Pairing of 46 active spin-½ atoms in shells of a 2:1 prolate trap: quasi-spin bounds

Above four frozen levels, the model keeps four levels at ε = 0, 1, 2, 3 (in model units), with room for Ω = 6, 6, 10, 10 time-reversed pairs. All 46 spin-½ atoms are paired (seniority 0). With p_j pairs in level j, and S₊ = Σ S_j₊ creating a pair in any state,
H = 2 p₂ + 4 p₃ + 6 p₄ − G S₊S₋, G = 0.25.
Bound the lowest energy E in this sector.

Bounds are rounded outwards (lower ones down, upper ones up), and the terms that go into them to the safe side. Gaps come from the printed numbers, unless stated otherwise.

The levels are quasi-spins 3, 3, 5, 5, with S_j₊S_j₋ = p_j(Ω_j − p_j + 1). The Fermi sea p = (6, 6, 10, 1) gives E ≤ 58 − 0.25·(6·1 + 6·1 + 10·1 + 1·10) = 50. The total quasi-spin is ≤ 16, so its Casimir gives S₊S₋ ≤ 23·10 = 230 and E ≥ 58 − 0.25·230 = 0.5. The state φ that attains 230 fills each level to 23/32, and has energy (23/32)·112 − 57.5 ≤ 23.0.

Schur complement. The state φ draws 23 of 32 places without replacement, so its energy variance is (23·9/31)·[544/32 − (112/32)²] ≤ 31.72. Orthogonal to φ the quasi-spin is ≤ 15, so S₊S₋ ≤ 22·9 and H ≥ 58 − 0.25·198 = 8.5. The lower root of (23 − E)(8.5 − E) = 31.72 gives E ≥ 6.5.

Cauchy–Schwarz. Here the hole ordering S₊S₋ = S₋S₊ + 14 does better. With weights w = 0.16, 0.16, 0.32, 0.36 of sum 1, S₋S₊ ≤ Σ S_j₋S_j₊/w_j, so H ≥ Σ f_j(p_j) − 3.5 with convex f_j:
f₁ = −(0.25/0.16)(p + 1)(6 − p), increments −6.3, −3.1, 0, 3.1, 6.3, 9.4
f₂ = 2 p − (0.25/0.16)(p + 1)(6 − p), increments −4.3, −1.1, 2.0, 5.1, 8.3, 11.4
f₃ = 4 p − (0.25/0.32)(p + 1)(10 − p), increments −2.3, −0.7, 0.9, 2.4, …, 11.8
f₄ = 6 p − (0.25/0.36)(p + 1)(10 − p), increments 0.4, 1.8, 3.2, 4.6, …, 12.9
The 23 smallest increments end at 8.3 (next: 8.7) and give p = (5, 5, 7, 6), so E ≥ −9.38 + 0.62 + 9.25 + 16.55 − 3.5 ≥ 13.5.

Two-level pieces. Write H as a sum of three pieces, each with one step of the spectrum and a share of G, so that E is at least the sum of their minima. With q pairs above level k, a piece is tridiagonal in q, for two quasi-spins that Perron–Frobenius makes maximal.
k | piece | quasi-spins | q | lowest ≥
1 | 2 q − 0.0525 S₊S₋ | 3, 13 | 17 to 23 | 23.67
2 | 2 q − 0.09 S₊S₋ | 6, 10 | 11 to 20 | 6.10
3 | 2 q − 0.1075 S₊S₋ | 11, 5 | 1 to 10 | −12.17
Piece 1 has diagonal (24.76, 26.97, 29.39, 32.02, 34.86, 37.91, 41.17) and off-diagonal −0.0525·(√972, √1520, √1680, √1512, √1100, √552). Shifted by −23.67, its pivots are 1.09, 0.842, 0.745, 2.14, 9.24, 13.9, 17 > 0.
Summing all three, E ≥ 17.60.

Barta. No off-diagonal element of H is positive, so E is at least the least local energy Hψ/ψ of any ψ > 0. With the amplitude Π x_j^p_j on each placement of the 23 pairs, Hψ/ψ = Σ 2ε_j p_j − G[23 + (Σ p_j/x_j)(Σ (Ω_j − p_j) x_j)]. For x = 1, 0.834, 0.667, 0.5, the five lowest of the 200 fillings p and the highest are
(6, 6, 1, 10): 76 − 0.25·(23 + 34.694·6.003) ≥ 18.18
(3, 0, 10, 10): 100 − 0.25·(23 + 37.993·8.004) ≥ 18.22
(0, 3, 10, 10): 106 − 0.25·(23 + 38.59·8.502) ≥ 18.22
(2, 1, 10, 10): 102 − 0.25·(23 + 38.192·8.17) ≥ 18.24
(1, 2, 10, 10): 104 − 0.25·(23 + 38.391·8.336) ≥ 18.24
(2, 6, 10, 5): 82 − 0.25·(23 + 34.187·6.5) ≥ 20.69
So E ≥ 18.18.

The projected BCS state (S₁₊ + 0.81 S₂₊ + 0.63 S₃₊ + 0.48 S₄₊)²³|0⟩/23! has a squared norm of about 0.394, the t²³ coefficient of (1 + t)⁶ (1 + 0.6561 t)⁶ (1 + 0.3969 t)¹⁰ (1 + 0.2304 t)¹⁰. It has ⟨p⟩ ≈ 5.19, 4.84, 7.13, 5.85 and, from unrounded values, Σ 2ε_j⟨p_j⟩ ≤ 73.2663 and ⟨S₊S₋⟩ ≥ 215.9757, so E ≤ 73.2663 − 0.25·215.9757 ≤ 19.273. Barta's least and greatest local energies Hψ/ψ for a converged ψ > 0 (200 components, 20 ms) give 19.270 ≤ E ≤ 19.271, with ⟨p⟩ ≈ 5.18, 4.83, 7.14, 5.85. That upper bound is a gain of 30.729 on the sea, of which this projected state misses 0.0065%.

The column G = 0.25 gives the gap from each lower bound above to 19.271, as a share of that gain. The other two use their own gains, and retuned, unrounded bounds.
method | G = 0.0625 | G = 0.25 | G = 1 | time
Casimir | 751% | 61% | 12% | <1 ms
Schur | 713% | 42% | 0.93% | <1 ms
Cauchy–Schwarz | 24% | 19% | 13% | 50 ms
two-level pieces | 99.6% | 5.4% | 0.28% | 20 ms
Barta | 101% | 3.6% | 0.17% | 30 ms